Building the Kantorovich potential of four electrons on 8 sites of a face-centred cubic lattice

A finite lattice model has four electrons, at most one per site. With coordinates in units of 1/√2, the sites are A (1,1,0), B (0,2,0), C (0,1,1), D (2,1,1), E (1,2,1), F (0,3,1), G (0,0,2), H (2,2,2). The softened Coulomb pair energy 240/(r + 2) is rounded to w = 80, 70, 64, 60, 57 at squared distances r² = 1, 2, 3, 4, 5. The mean occupations are ρ = A 0.4, B 0.6, C 0.6, D 0.3, E 0.4, F 0.6, G 0.7, H 0.4. A plan is a mixture of configurations (lists of occupied sites) with these means, and V is the least mean repulsion of any plan. No quantum state with these occupations has less.

The pair energies are
   B  C  D  E  F  G  H
A 80 80 80 80 64 64 64
B    80 64 80 80 60 60
C       70 80 70 80 64
D          80 60 64 80
E             80 64 80
F                57 64
G                   60

Given any potential u on the sites, call a configuration's repulsion minus its sum of u its net energy. If c is the lowest of the 70 net energies, averaging gives V ≥ c + Σ u_i ρ_i. Start from the Hartree potential Σ_{j≠i} w_ij ρ_j, rounded: u = A 261, B 245, C 257, D 257, E 277, F 231, G 213, H 236. The lowest is ACEH, with c = 448 − 261 − 257 − 277 − 236 = −583, so V ≥ −583 + 975.6 = 392.6.

If every lowest configuration has at most k electrons in a set S, but ρ(S) > k, raising u on S by δ gains δ(ρ(S) − k), until a fuller configuration ties. Each step scans many sets for an S with a large gain. It lists the configurations that are lowest, then one that ties with them soonest and its present net energy.
1. S = CG has ρ = 1.3 but gets 1 from ACEH. CDEG has 2 there, at 438 − 257 − 257 − 277 − 213 = −566, so δ = 17. Now u = (261, 245, 274, 257, 277, 231, 230, 236), c = −600, V ≥ 397.7.
2. S = BCFG has ρ = 2.5 but gets at most 2 from ACEH, CDEG. CDFG has 3 there, at 401 − 274 − 257 − 231 − 230 = −591, so δ = 9. Now u = (261, 254, 283, 257, 277, 240, 239, 236), c = −618, V ≥ 402.2.
3. S = ABGH has ρ = 2.1 but gets 1 from CDEG, CDFG. BCDG has 2 there, at 418 − 254 − 283 − 257 − 239 = −615, so δ = 3. Now u = (264, 257, 283, 257, 277, 240, 242, 239), c = −621, V ≥ 405.5.
4. S = ABFG has ρ = 2.3 but gets at most 2 from BCDG, BDEG, CDEG, CDFG. ABGH has 3 there, at 388 − 264 − 257 − 242 − 239 = −614, so δ = 7. Now u = (271, 264, 283, 257, 277, 247, 249, 239), c = −635, V ≥ 407.6.
5. S = BCEF has ρ = 2.2 but gets at most 2 from ABGH, ACFG, ADFG, AEFG, BCDG, BDEG, CDFG. BCEG has 3 there, at 444 − 264 − 283 − 277 − 249 = −629, so δ = 6. Now u = (271, 270, 289, 257, 283, 253, 249, 239), c = −647, V ≥ 408.8.
6. S = BFGH has ρ = 2.3 but gets 2 from ACFG, AEFG, BCDG, BCEG, BDEG, CDFG. BDFG has 3 there, at 385 − 270 − 257 − 253 − 249 = −644, so δ = 3. Now u = (271, 273, 289, 257, 283, 256, 252, 242), c = −653, V ≥ 409.7.
7. S = H has ρ = 0.4 but gets none from ACFG, AEFG, BCDG, BCEG, BDEG, BDFG, CDFG. ACFH has 1 there, at 406 − 271 − 289 − 256 − 242 = −652, so δ = 1. Now u = (271, 273, 289, 257, 283, 256, 252, 243), c = −653, V ≥ 410.1.

The lowest configurations can now be mixed into ρ, and such a plan attains the bound:
probability | configuration | repulsion | sum of u
0.3 | ACFH | 80 + 64 + 64 + 70 + 64 + 64 = 406 | 1059
0.2 | BCEG | 80 + 80 + 60 + 80 + 80 + 64 = 444 | 1097
0.2 | BDFG | 64 + 80 + 60 + 60 + 64 + 57 = 385 | 1038
0.1 | AEFG | 80 + 64 + 64 + 80 + 64 + 57 = 409 | 1062
0.1 | BCGH | 80 + 60 + 60 + 80 + 64 + 60 = 404 | 1057
0.1 | BDEG | 64 + 80 + 60 + 80 + 64 + 64 = 412 | 1065
Hence V = 0.3·406 + 0.2·444 + 0.2·385 + 0.1·409 + 0.1·404 + 0.1·412 = 410.1, which is 77.56 below the mean field, Σ_{i<j} w_ij ρ_i ρ_j = 487.66. Relative to that 77.56, the gap was 23% initially, 10% after step 2, 3.2% after step 4 and 0.52% after step 6.

An error in the potential leaves the bound valid, at this price:
change | a lowest configuration | change in c | change in Σ u_i ρ_i | loss
u_G + 5 | ACFG | −5 | 3.5 | 1.5
u_G − 5 | ACFH | 0 | −3.5 | 3.5
u_C + 5 | ACFG | −5 | 3 | 2
u_C − 5 | AEFG | 0 | −3 | 3
u_A + 5 | ACFG | −5 | 2 | 3
u_A − 5 | BCDG | 0 | −2 | 2
u_H + 5 | ACFH | −5 | 2 | 3
u_H − 5 | ACFG | 0 | −2 | 2